The anatomy of a DQG certificate for phosphine (PH₃), (8e, 7o)

The model geometry is C3v, with these bond lengths in Å: each P–H 1.43. Angle: H1–P–H2 93°. H is the Coulomb Hamiltonian of 8 electrons in the 7 natural orbitals of a ¹A′ CASSCF/cc-pVDZ solution, with 5 inner orbitals (4 a′, 1 a″) kept full. This finite model is defined by its integrals in double precision, and its lower bounds say nothing about the continuum.

Orbitals (Cs labels; main atomic weights):
1 (a′): on P; P 3s 74%, H 1s 13%
2 (a′): σ(P–H); P 3p 69%, H 1s 30%
3 (a′): σ(P–H1); P 3p 46%, H1 1s 35%
4 (a″): σ(P–H2, P–H3); H2/H3 1s 53%, P 3p 46%
5 (a′): σ*(P–H1); P 3p 53%, H1 1s 30%
6 (a″): σ*(P–H2, P–H3); P 3p 53%, H2/H3 1s 46%
7 (a′): σ*(P–H); H 1s 51%, P 3p 24%

The determinant Φ with occupations |2222000⟩ lies at −342.4692 hartree. E is H's lowest singlet eigenvalue, in millihartree (mEh) from there, and −E will be called the correlation energy. Which spin and symmetry blocks of the D, Q and G conditions carry the lower bound, and which squares hold its slack?

Energy bounds are rounded outwards (lower ones down, upper ones up). The gaps and percentages that follow come from the printed numbers, except the channels' shares in Φ and Ψ, which are rounded to add up to 100%.

⟨H⟩ is linear in the one- and two-electron density matrices (the moments), so its minimum under conditions that every state obeys is a lower bound, here certified in interval arithmetic. The minimizing moments are called the optimum. With annihilators a, occupations n = a†a and their total N, ⟨B†B⟩ ≥ 0 for any linear combination B of monomials aa (D), a†a† (Q) or a†a (G). For aaa (T1) or a†aa (T2), the three-electron terms cancel in ⟨B†B + BB†⟩ ≥ 0. T2′ is ⟨B†B + CC†⟩ ≥ 0, where C is of type a†aa and B adds single annihilators to it. The moments are spin-invariant, and obey the sum rules ⟨X(N − 8)⟩ = ⟨XS_z⟩ = 0 for X = 1 or a†a. So the 8 electrons form 10 singlet and 18 triplet pairs, and the 6 holes 6 and 9. The singlet operators are P(p,q) = (a_p↑a_q↓ + a_q↑a_p↓)/√2, P(p,p) = a_p↑a_p↓ and C(p,q) = (a†_p↑a_q↑ + a†_p↓a_q↓)/√2, and the triplets are represented by R(p,q) = a_p↑a_q↑ and M(p,q) = a†_p↑a_q↓. Each condition thus splits into a singlet and a triplet channel, which are matrices with a row for each operator.

Full CI (260 ¹A′ functions) gives a state Ψ with the leading weights |2222000⟩ 0.959, |2202200⟩ 0.0055, |2220020⟩ 0.0055, |2112101⟩ 0.0037, |2121011⟩ 0.0037, |2211110⟩ 0.0029 and occupations 1.994, 1.980, 1.972, 1.972, 0.031, 0.031, 0.021. Ψ proves E ≤ −51.0444 and is numerically exact, so a lower bound's gap to that is its own slack. DQG gives E ≥ −57.50 in 0.2 s, a gap of 6.4556 mEh, or 13% of the correlation energy.

The multipliers found write H − L = Σ w B†B, with L the bound and w ≥ 0 in mEh, up to the sum rules and the spin average. So in Φ the squares add up to −L = 57.5 mEh. These are the largest, with the leading terms of each normalized B (all such details are uncertified).
block | terms of B that annihilate Φ | its other terms | w | ⟨B†B⟩ in Φ | product
G triplet A′ | 0.55 M(3,5) − 0.55 M(4,6) + 0.46 M(2,7) + … | −0.09 M(5,3) + 0.09 M(6,4) − 0.06 M(7,2) − 0.03 M(7,1) | 499 | 0.020 | 9.98
G singlet A′ | 0.56 C(2,7) + 0.53 C(3,5) − 0.53 C(4,6) + … | 0.09 C(5,3) − 0.09 C(6,4) − 0.06 C(1,1) + 0.06 C(7,2) + 0.04 C(7,1) + … | 453 | 0.019 | 8.61
Q singlet A′ | 0.89 P†(1,1) − 0.35 P†(1,2) + 0.14 P†(2,2) + … | 0.07 P†(5,5) + 0.07 P†(6,6) + 0.01 P†(7,7) | 740 | 0.0084 | 6.22
D singlet A′ | 0.80 P(7,7) + 0.41 P(5,5) + 0.41 P(6,6) + … | 0.08 P(3,3) + 0.08 P(4,4) + 0.06 P(2,2) + 0.04 P(1,1) + … | 280 | 0.017 | 4.76
That is 51% of the sum.

In Ψ they add up to the gap, and the bound would be exact if every B annihilated Ψ. These are the largest there.
block | terms of B that annihilate Φ | its other terms | w | ⟨B†B⟩ in Ψ | product
G singlet A′ | 0.60 C(5,7) − 0.47 C(1,3) + 0.33 C(3,1) + … | −0.20 C(3,3) + 0.20 C(4,4) + … | 235 | 0.0031 | 0.729
G singlet A″ | 0.60 C(6,7) + 0.47 C(1,4) − 0.33 C(4,1) + … | 0.02 C(7,4) + 0.01 C(5,4) − 0.01 C(6,3) − 0.01 C(6,2) | 235 | 0.0031 | 0.729
Q singlet A′ | 0.89 P†(1,1) − 0.35 P†(1,2) + 0.14 P†(2,2) + … | 0.07 P†(5,5) + 0.07 P†(6,6) + 0.01 P†(7,7) | 740 | 0.00046 | 0.340
Q singlet A′ | 0.80 P†(1,5) − 0.55 P†(1,3) + 0.20 P†(3,7) + … | −0.03 P†(5,7) + … | 246 | 0.0013 | 0.320
That is 33% of the sum.

Each channel's share of those two sums, over all its squares before rounding, and the bound without it:
channel | rows | in Φ | in Ψ | E ≥ without it | factor on the gap
D singlet | 28 | 13% | 5% | −59.13 | ×1.25
D triplet | 21 | < 1% | < 1% | −57.50 | ×1.00
Q singlet | 28 | 24% | 24% | −65.67 | ×2.27
Q triplet | 21 | < 1% | 14% | −58.79 | ×1.20
G singlet | 49 | 31% | 41% | −75.2 | ×3.74
G triplet | 49 | 32% | 16% | −65.71 | ×2.27

Without the G singlet, the optimum violates G, for example on orbitals 3 [σ(P–H1)], 4 [σ(P–H2, P–H3)], 5 [σ*(P–H1)] and 6 [σ*(P–H2, P–H3)]. Take B₁ = a†₆↑a₄↑, B₂ = a†₃↑a₅↑ and B₃ = a†₃↓a₅↓.
rounded mean of | Ψ | optimum
B₁†B₁ = n₄↑(1−n₆↑) = n₄↑ − n₄↑n₆↑ | 0.979 | 0.978
B₂†B₂ = (1−n₃↑)n₅↑ = n₅↑ − n₃↑n₅↑ | 0.009 | 0.017
B₃†B₃ = (1−n₃↓)n₅↓ = n₅↓ − n₃↓n₅↓ | 0.009 | 0.017
B₁†B₂ = a†₄↑a₆↑a†₃↑a₅↑ = a†₃↑a†₄↑a₆↑a₅↑ | 0.000 | 0.127
B₁†B₃ = a†₄↑a₆↑a†₃↓a₅↓ = a†₃↓a†₄↑a₆↑a₅↓ | 0.027 | 0.127
B₂†B₃ = a†₅↑a₃↑a†₃↓a₅↓ = −a†₃↓a†₅↑a₅↓a₃↑ | 0.000 | 0.000
For B = B₁ − 3B₂ − 3B₃, the last column gives ⟨B†B⟩ = 0.978 + 9×0.017 + 9×0.017 − 6×0.127 − 6×0.127 + 18×0.000 = −0.240, against 0.979 in Ψ.

Without the G triplet, the optimum violates G, for example on orbitals 1 [on P] and 2 [σ(P–H)]. Take B₁ = a†₁↑a₁↓ and B₂ = a†₁↑a₂↓.
rounded mean of | Ψ | optimum
B₁†B₁ = (1−n₁↑)n₁↓ = n₁↓ − n₁↑n₁↓ | 0.0013 | 0.0007
B₂†B₂ = (1−n₁↑)n₂↓ = n₂↓ − n₁↑n₂↓ | 0.0025 | 0.0003
B₁†B₂ = (1 − n₁↑)a†₁↓a₂↓ | 0.0007 | 0.0029
In the last column the cross term's size exceeds the Cauchy–Schwarz limit √(0.0007×0.0003) = 0.0005. For B = B₁ − B₂, ⟨B†B⟩ = 0.0007 + 0.0003 − 2×0.0029 = −0.0048, against 0.0024 in Ψ.

Without the Q singlet, the optimum violates Q, for example on orbitals 1 [on P], 3 [σ(P–H1)] and 5 [σ*(P–H1)]. Take B₁ = a†₅↑a†₅↓, B₂ = a†₃↑a†₃↓ and B₃ = a†₁↑a†₁↓.
rounded mean of | Ψ | optimum
B₁†B₁ = (1−n₅↑)(1−n₅↓) = 1 − n₅↑ − n₅↓ + n₅↑n₅↓ | 0.979 | 0.976
B₂†B₂ = (1−n₃↑)(1−n₃↓) = 1 − n₃↑ − n₃↓ + n₃↑n₃↓ | 0.008 | 0.006
B₃†B₃ = (1−n₁↑)(1−n₁↓) = 1 − n₁↑ − n₁↓ + n₁↑n₁↓ | 0.002 | 0.002
B₁†B₂ = a₅↓a₅↑a†₃↑a†₃↓ = a†₃↑a†₃↓a₅↓a₅↑ | −0.074 | −0.094
B₁†B₃ = a₅↓a₅↑a†₁↑a†₁↓ = a†₁↑a†₁↓a₅↓a₅↑ | −0.030 | −0.073
B₂†B₃ = a₃↓a₃↑a†₁↑a†₁↓ = a†₁↑a†₁↓a₃↓a₃↑ | 0.003 | −0.004
For B = B₁ + 4B₂ + 4B₃, the last column gives ⟨B†B⟩ = 0.976 + 16×0.006 + 16×0.002 − 8×0.094 − 8×0.073 − 32×0.004 = −0.360, against 0.403 in Ψ.

Without the D singlet, the optimum violates D, for example on orbitals 3 [σ(P–H1)], 5 [σ*(P–H1)] and 6 [σ*(P–H2, P–H3)]. Take B₁ = a₃↓a₃↑, B₂ = a₅↓a₅↑ and B₃ = a₆↓a₆↑.
rounded mean of | Ψ | optimum
B₁†B₁ = n₃↑n₃↓ | 0.9806 | 0.9808
B₂†B₂ = n₅↑n₅↓ | 0.0097 | 0.0093
B₃†B₃ = n₆↑n₆↓ | 0.0097 | 0.0093
B₁†B₂ = a†₃↑a†₃↓a₅↓a₅↑ | −0.0745 | −0.0851
B₁†B₃ = a†₃↑a†₃↓a₆↓a₆↑ | −0.0208 | −0.0112
B₂†B₃ = a†₅↑a†₅↓a₆↓a₆↑ | 0.0046 | −0.0078
For B = B₁ + 7B₂ + 5B₃, the last column gives ⟨B†B⟩ = 0.9808 + 49×0.0093 + 25×0.0093 − 14×0.0851 − 10×0.0112 − 70×0.0078 = −0.1804, against 0.7694 in Ψ.

Without the Q triplet, the optimum violates Q, for example on orbitals 1 [on P], 3 [σ(P–H1)], 5 [σ*(P–H1)] and 7 [σ*(P–H)]. Take B₁ = a†₃↑a†₇↑ and B₂ = a†₁↑a†₅↑.
rounded mean of | Ψ | optimum
B₁†B₁ = (1−n₃↑)(1−n₇↑) = 1 − n₃↑ − n₇↑ + n₃↑n₇↑ | 0.0105 | 0.0093
B₂†B₂ = (1−n₁↑)(1−n₅↑) = 1 − n₁↑ − n₅↑ + n₁↑n₅↑ | 0.0019 | 0.0008
B₁†B₂ = a₇↑a₃↑a†₁↑a†₅↑ = a†₁↑a†₅↑a₇↑a₃↑ | −0.0019 | −0.0037
In the last column the cross term's size exceeds the Cauchy–Schwarz limit √(0.0093×0.0008) = 0.0027. For B = B₁ + 2B₂, ⟨B†B⟩ = 0.0093 + 4×0.0008 − 4×0.0037 = −0.0023, against 0.0105 in Ψ.

Dropping a single symmetry block of G gives these lower bounds, and factors on the gap.
symmetry | rows | singlet | triplet
A′ | 29 | −74.9 (×3.70) | −64.58 (×2.10)
A″ | 20 | −59.47 (×1.31) | −58.88 (×1.21)

Adding three-index channels to DQG, one at a time:
added | rows | E ≥ | gap closed | seconds
T1 doublet | 112 | −53.029 | 69% | 0.4
T1 quartet | 35 | −56.50 | 15% | 0.2
T2′ doublet | 350 | −51.0899 | 99.3% | 2.1
T2′ quartet | 147 | −52.604 | 76% | 0.7
all four | 644 | −51.0894 | 99.3% | 3.6